Is there a gap in a qubit chain with the move 101 ↔ 110?

Each site of an infinite chain has the states |0⟩, |1⟩, and H = Σhᵢ, where hᵢ acts on 3 consecutive sites as P₁ + (1/2)P₂, with orthogonal projectors on
P₁: |101⟩ − 2|110⟩
P₂: the span of |001⟩, |100⟩
Bound Δ, the infimum of the positive spectrum over all finite defects and domain walls between zero-energy states.

All bounds are rounded outwards (lower ones down, upper ones up). The percentage width comes from the printed bounds, as does the percentage after “at least”, which is rounded down.

The moves conserve the count N(1). Up to period 3, the repeating patterns on which no term acts are 0 and 1.

Upper bounds. H maps a finite defect in such patterns only to other shapes and positions of it, and any positive level among these is at least Δ (z is the Bloch phase per step, tried at ±1). A search of hundreds of defects for low levels gave these examples:
- …000 11 000… and …000 101 000… form a closed class, which stays in place. On it 5H = [[9,−2], [−2,6]]. Here the lowest level is 1.
- …000 111… cannot move. On it H = 1/2.
- …111 0 111… only hops, in steps of 1. On it 5H = 5 − 2z − 2z⁻¹. At z = 1 this is 1/5.

On 4 sites, h₁+h₂ splits the strings on which it acts into connected classes:
0001 (and 4 more with this spectrum): 1/2
0101 0110: [[1,−2], [−2,4]]/5, eigenvalues 0, 1
1001: 1
1010 1100: [[2,−4], [−4,13]]/10, characteristic polynomial 10x² − 15x + 1, eigenvalues (15 − √185)/20, (15 + √185)/20
1011 1101 1110: [[1,−2,0], [−2,5,−2], [0,−2,4]]/5, eigenvalues 0, 3/5, 7/5

On 5 sites, h₁+h₂+h₃ has these classes:
00001 (and 5 more with this spectrum): 1/2
00100 (and 4 more with this spectrum): 1
00101 00110 (and 1 more with this spectrum): [[7,−4], [−4,13]]/10, eigenvalues 1/2, 3/2
01010 01100: [[2,−4], [−4,13]]/10, characteristic polynomial 10x² − 15x + 1, eigenvalues (15 − √185)/20, (15 + √185)/20
01011 01101 01110: [[1,−2,0], [−2,5,−2], [0,−2,4]]/5, eigenvalues 0, 3/5, 7/5
10101 10110 11001 11010 11100: [[4,−4,−4,0,0], [−4,10,0,−4,0], [−4,0,18,0,0], [0,−4,0,10,−4], [0,0,0,−4,13]]/10, characteristic polynomial 1250x⁵ − 6875x⁴ + 13675x³ − 11675x² + 3803x − 242, eigenvalues 0.0827, 0.594, 1.22, 1.68, …
10111 11011 11101 11110: [[1,−2,0,0], [−2,5,−2,0], [0,−2,5,−2], [0,0,−2,4]]/5, characteristic polynomial x(x − 1)(25x² − 50x + 17), eigenvalues 0, (5 − 2√2)/5, 1, (5 + 2√2)/5

Lower bounds. Let εₘ be the least nonzero level of m consecutive terms with open ends. Terms more than 2 apart commute, so their products are ≥ 0, and ‖h‖ ≤ 1. Squaring the block and adding its translates, as Knabe did, then gives Δ ≥ (mεₘ − 2²)/(m − 2), which no length below makes positive. More flexibly, a semidefinite program makes Σᵢⱼhᵢhⱼ/(m − |i − j|) − γΣhᵢ/m + Y⊗1 − 1⊗Y ≥ 0 on the block, where Y acts on the excited states of m − 1 terms, within each class of strings that they connect. Over all translates Y cancels and only distant products are missing, so H² ≥ γH and Δ ≥ γ.
m | largest matrix | εₘ ≥ | in the class of | unknowns in Y | γ | seconds
3 | 5 | 0.0699 | 01010 | 13 | fails (≈ −0.13) | 0.03
4 | 9 | 0.0787 | 101011 | 44 | 0.199999 | 0.2
5 | 14 | 0.0770 | 1010111 | – | not run | 0.04
6 | 28 | 0.0765 | 10101111 | – | not run | 0.09
7 | 48 | 0.0763 | 101011111 | – | not run | 0.2
8 | 90 | 0.0762 | 1010111111 | – | not run | 0.3
9 | 165 | 0.0762 | 10101111111 | – | not run | 0.5

What mattered at m = 4. Each version of that inequality is limited by a worst block state (uncertified), whose products at distance 0, 1, … add up to about the best γ, in units of its energy. With Y = 0 it has 47, 23, 27, 3% of its energy on successive terms, whereas Y forces equal shares.
version | % of its energy in the leading parts of h | products by distance | γ
Y = 0 | P₁: 58, P₂: 42 | 0.789, −0.290, −0.976, ≈0 | none
no products beyond distance 2 | P₁: 57, P₂: 43 | 0.786, −0.127, −0.512 | 0.147
full | P₁: 100 | 1.000, −0.800, ≈0, ≈0 | 0.199999

So 0.199999 ≤ Δ ≤ 1/5, a width of under 0.001% of the upper bound. The level ε₉ ≤ 0.0763, with 45, 24, 27, 3, 1, <1, <1, ≈0, ≈0% of its energy on successive terms, lies at least 61% below Δ: the ends put it inside the bulk gap.